Two-sided bounds on the π ionization energies of 1-naphthylamine

1-Naphthylamine, C₁₀H₉N, has the SMILES Nc1cccc2ccccc12, whose order numbers its heavy atoms. It is held planar, with these (y, z) in Å: N1 (−2.10, −1.73), C2 (−0.78, −1.35), C3 (0.22, −2.32), C4 (1.58, −1.97), C5 (1.97, −0.65), C6 (0.99, 0.38), C7 (1.36, 1.75), C8 (0.41, 2.75), C9 (−0.97, 2.41), C10 (−1.36, 1.09), C11 (−0.40, 0.04), H on N1 (−2.85, −1.06), H on N1 (−2.35, −2.71). The other hydrogens lie on the outer bisectors, with C–H = 1.09 Å. Ĥ is the Coulomb Hamiltonian of 8 of its 12 valence π electrons (68 electrons in all are frozen) in 8 orbitals: π₃² π₄² π₅² π₆² of Hartree–Fock (RHF) in 6-31G, and the lowest 4 of the 5 virtual π combinations closest to the STO-3G space. Its rounded integrals define a finite-basis problem, not the continuum one. Energies are in eV, with totals counted from E(RHF) = −438.224 Eh. The Fock levels are π₃ −11.59 (24% on C4), π₄ −9.55 (24% on C7), π₅ −8.61, π₆ −6.93 (24% on C5), π₇ 4.95, π₈ 5.86 (21% on C6), π₉ 8.19 (19% on C2) and π₁₀ 10.38. Percentages are uncertified weights of orbitals on atoms and, below, of vectors in excitations i → a of the RHF determinant (only the largest are listed).

ψ is the lowest of 1764 ¹A′ states (in Cs). Bound the vertical ionization energies I₁ ≤ I₂ ≤ …, counted within each symmetry, to ²A″ states of C₁₀H₉N⁺ in the same orbitals, with trial spaces of up to n + 1 holes and n particles (1h, 2h1p, …) and sharp floors under higher levels. Bounds are rounded outwards. Widths are taken from the printed bounds; other table entries, intermediate steps and diagnostics use unrounded values.

As exceptions, the intervals for I + ε and comparisons between bounds come from the printed numbers. In the tables, the Ritz value θ₁ is an upper bound, and so is rounded up.

A converged Temple bound fixes ψ's energy at −1.7968. Counted from there, Ritz values θ_j are upper bounds on I_j. Let W be the Gram matrix of their residuals, with W₁₁ = σ₁². Let β_m be level m + 1, rounded down after an untimed diagonalization and proved by a Cholesky factorization, so that I_(m+1) ≥ β_m. If θ_m < β_m, the eigenvalues of the m×m matrix θ_j δ_jk − W_jk/√((β_m − θ_j)(β_m − θ_k)) are lower bounds on I₁ to I_m (Lehmann; Temple for m = 1).

²A″ has 2352 states, beginning with 90% π₆ hole, 90% π₅ hole, 86% π₄ hole and 73% π₃ hole, and β₁ = 8.68, β₂ = 9.43 and β₃ = 10.80. The bare π₆ hole has θ = 6.929 + 1.797, and 24% of its variance is from 2h1p terms; its largest part is 7.7% π₅² π₆ → π₈². At 3h2p, θ₁ = 7.070, θ₂ = 8.772, W₁₁ = 3.407, W₂₂ = 3.123 and |W₁₂| = 0.1209. Temple gives I₁ ≥ 7.070 − 3.407/(8.68 − 7.070) ≈ 4.95. For m = 2 the diagonal is 7.070 − 3.407/2.360 = 5.63 and 8.772 − 3.123/0.658 = 4.03, and the coupling 0.1209/√(2.360×0.658) = 0.0970, so I₁ ≥ 4.01 and I₂ ≥ 5.63.
space | size | ms | θ₁ | σ₁ | I₁ ≥ (m = 1) | I₁ ≥ (m = 2) | I₁ ≥ (m = 3) | I₂ without β₁ | I₃ without β₂
1h | 4 | 21 | 8.73 | 5.83 | – | – | – | ≤ 10.42 | ≤ 11.35
2h1p | 68 | 16 | 8.14 | 4.94 | −36.32 | – | −715 | [−17.51, 9.91] | [−0.97, 10.77]
3h2p | 412 | 28 | 7.08 | 1.85 | 4.95 | 4.01 | 6.00 | [6.80, 8.78] | [7.24, 9.55]
4h3p | 1176 | 250 | 7.01 | 1.19 | 6.15 | 6.40 | 6.62 | [7.97, 8.72] | [8.08, 9.49]
5h4p | 1940 | 1400 | 6.975 | 0.263 | 6.934 | 6.946 | 6.956 | [8.652, 8.682] | [9.385, 9.437]
6h5p | 2284 | 2200 | 6.9738 | 0.121 | 6.9651 | 6.9677 | 6.9698 | [8.6724, 8.6804] | [9.416, 9.436]
At 4h3p, m = 3 is 2.2 times as tight as Temple.

The best bounds, including those from β, compare with Koopmans' theorem (ε is the Fock level, as rounded) as follows, for the distinct tabulated levels enclosed to within 2 eV:
state | largest part | I | width/I | Koopmans' −ε | I + ε
1 ²A″ | 90% π₆ hole | [6.9698, 6.9738] | 0.057% | 6.93 | [0.0398, 0.0438]
2 ²A″ | 90% π₅ hole | [8.68, 8.6804] | 0.0046% | 8.61 | [0.0700, 0.0704]
3 ²A″ | 86% π₄ hole | [9.43, 9.436] | 0.064% | 9.55 | [−0.120, −0.114]